Building a superpotential for a Woods–Saxon well, one function at a time

In the continuum in three dimensions, H = −21∇² + V(r), in MeV and fm, with V(r) = −50/(1 + e^((r − 7)/0.5)). Bound the lowest level E with ℓ = 2 and with ℓ = 4 by factorizing H. Errors are relative to the binding energy.

Bounds are rounded outwards (lower ones down, upper ones up). Errors come from the printed numbers, unless stated otherwise.

For ℓ = 2 and any φ(r), let A = d/dr − 3/r + φ. On reduced radial functions H = 21A†A + L, where L = V + 21(φ′ + 6φ/r − φ²), so E ≥ inf L (Barta), as A†A ≥ 0. If the solution of Au = 0 has a finite norm and energy, it gives the upper bound ⟨L⟩. Maximizing inf L is a convex problem. Of 27 candidate terms, each step adds the one that does best and can be rounded and proved in interval arithmetic, with near ties going to the shorter formula. A few of the others, picked by rank, are compared with it, using unrounded and uncertified optima. The tables give each step's bounds, L at a few radii, and the time to round and prove the lower bound. Errors are measured from the middle of the node count's interval.

1. Alone, r/(400 + r²) leaves an error of 10%. Using r e^(−0.0025r²) instead would make it about the same, and using r e^(−0.05r) instead would make it 1.1 times as large. With φ = 51r/(400 + r²), L = −50/(1 + e^(2r − 14)) + 7497/(400 + r²) − 56763r²/(400 + r²)² ≥ −39.6, tightest at r ≈ 5.3. Here u = r³ (400 + r²)^(−51/2).
2. Adding r e^(−0.04r²) removes 28% of the error. That gain would be 65% as large with r/√(25 + r²), under 1% with 1/√r and under 1% with a constant. With φ = 60r/(400 + r²) − 0.07r e^(−0.04r²), L = −50/(1 + e^(2r − 14)) − 10.29e^(−0.04r²) + 0.1176r²e^(−0.04r²) − 0.1029r²e^(−0.08r²) + 8820/(400 + r²) + 176.4r²e^(−0.04r²)/(400 + r²) − 78120r²/(400 + r²)² ≥ −38.6, tightest at r ≈ 5.3 and 22. Here u = r³ (400 + r²)⁻³⁰ exp(−0.875e^(−0.04r²)).
3. Adding r/(25 + r²) removes 42% of the error. That gain would be 87% as large with r e^(−0.2r), 46% with a constant and 16% with r e^(−0.25r²). With φ = −114r/(400 + r²) − 1.3r e^(−0.04r²) + 43.8r/(25 + r²), φ′ = 114(20 + r)(r − 20)/(400 + r²)² + (0.104r² − 1.3)e^(−0.04r²) − 43.8(5 + r)(r − 5)/(25 + r²)² and L ≥ −37.5, tightest at r ≈ 5.8.

A validated node count gives −35.99 < E < −35.98.
step | lower | error | upper | error | L(2) | L(3.6) | L(4.7) | L(5.9) | L(8) | time
1 | −39.6 | 10% | −33.4 | 7.2% | −32.8 | −36.1 | −38.8 | −38.2 | −6.7 | 50 ms
2 | −38.6 | 7.3% | −34.0 | 5.5% | −37.3 | −36.9 | −38.0 | −37.4 | −8.5 | 0.1 s
3 | −37.5 | 4.2% | u ∉ L² | – | −34.7 | −37.0 | −36.2 | −37.3 | −15.8 | 0.2 s

Refitting without one term multiplies the final unrounded error by 1.2 (r/(400 + r²)), 2.1 (r e^(−0.04r²)) and 1.8 (r/(25 + r²)). At step 3 the dual optimum (uncertified), the lowest-energy distribution that these terms can't rule out, puts probabilities 0.3172, 0.6824 and 0.0004 at r ≈ 3.13, 5.71 and 32.2. Its ⟨r⟩ ≈ 4.90 and ⟨V⟩ ≈ −47.6 compare with the true 4.72 and −47.3.

For ℓ = 4, L = V + 21(φ′ + 10φ/r − φ²).

1. Alone, r e^(−0.0025r²) leaves an error of 21%. Using r e^(−0.05r) instead would make it 1.2 times as large, and using r/(400 + r²) instead would make it 1.2 times as large. With φ = 0.17r e^(−0.0025r²), L = 39.27e^(−0.0025r²) − 0.01785r²e^(−0.0025r²) − 0.6069r²e^(−0.005r²) − 50/(1 + e^(2r − 14)) ≥ −27.7, tightest at r ≈ 5.7.
2. Adding r e^(−0.04r²) removes 10% of the error. That gain would be 98% as large with r e^(−0.05r). With φ = 0.175r e^(−0.0025r²) − 0.07r e^(−0.04r²), L = 40.425e^(−0.0025r²) − 0.018375r²e^(−0.0025r²) − 0.643125r²e^(−0.005r²) − 50/(1 + e^(2r − 14)) − 16.17e^(−0.04r²) + 0.1176r²e^(−0.04r²) + 0.5145r²e^(−0.0425r²) − 0.1029r²e^(−0.08r²) ≥ −27.2, tightest at r ≈ 5.5 and 16.
3. Adding r/(25 + r²) removes 55% of the error. That gain would be 93% as large with r e^(−0.2r). With φ = −0.4r e^(−0.0025r²) − 1.7r e^(−0.04r²) + 57.9r/(25 + r²), φ′ = (0.002r² − 0.4)e^(−0.0025r²) + (0.136r² − 1.7)e^(−0.04r²) − 57.9(5 + r)(r − 5)/(25 + r²)² and L ≥ −24.8, tightest at r ≈ 3.3 and 6.0.

A validated node count gives −22.83 < E < −22.82.
step | lower | error | upper | error | L(3) | L(4.3) | L(5.4) | L(6.4) | L(8) | time
1 | −27.7 | 21% | u ∉ L² | – | −17.0 | −22.8 | −27.3 | −23.9 | −1.7 | 60 ms
2 | −27.2 | 19% | u ∉ L² | – | −24.0 | −25.1 | −27.1 | −22.7 | −0.9 | 0.2 s
3 | −24.8 | 8.7% | −6.4 | 72% | −24.5 | −23.1 | −23.6 | −23.9 | −10.7 | 0.2 s

At step 3 the dual optimum (uncertified), the lowest-energy distribution that these terms can't rule out, puts probabilities 0.1958, 0.8028 and 0.0014 at r ≈ 3.35, 6.02 and 44.9. Its ⟨r⟩ ≈ 5.55 and ⟨V⟩ ≈ −45.0 compare with the true 5.38 and −44.5.

These factorizations alone put the excitation energy between 9 and 32.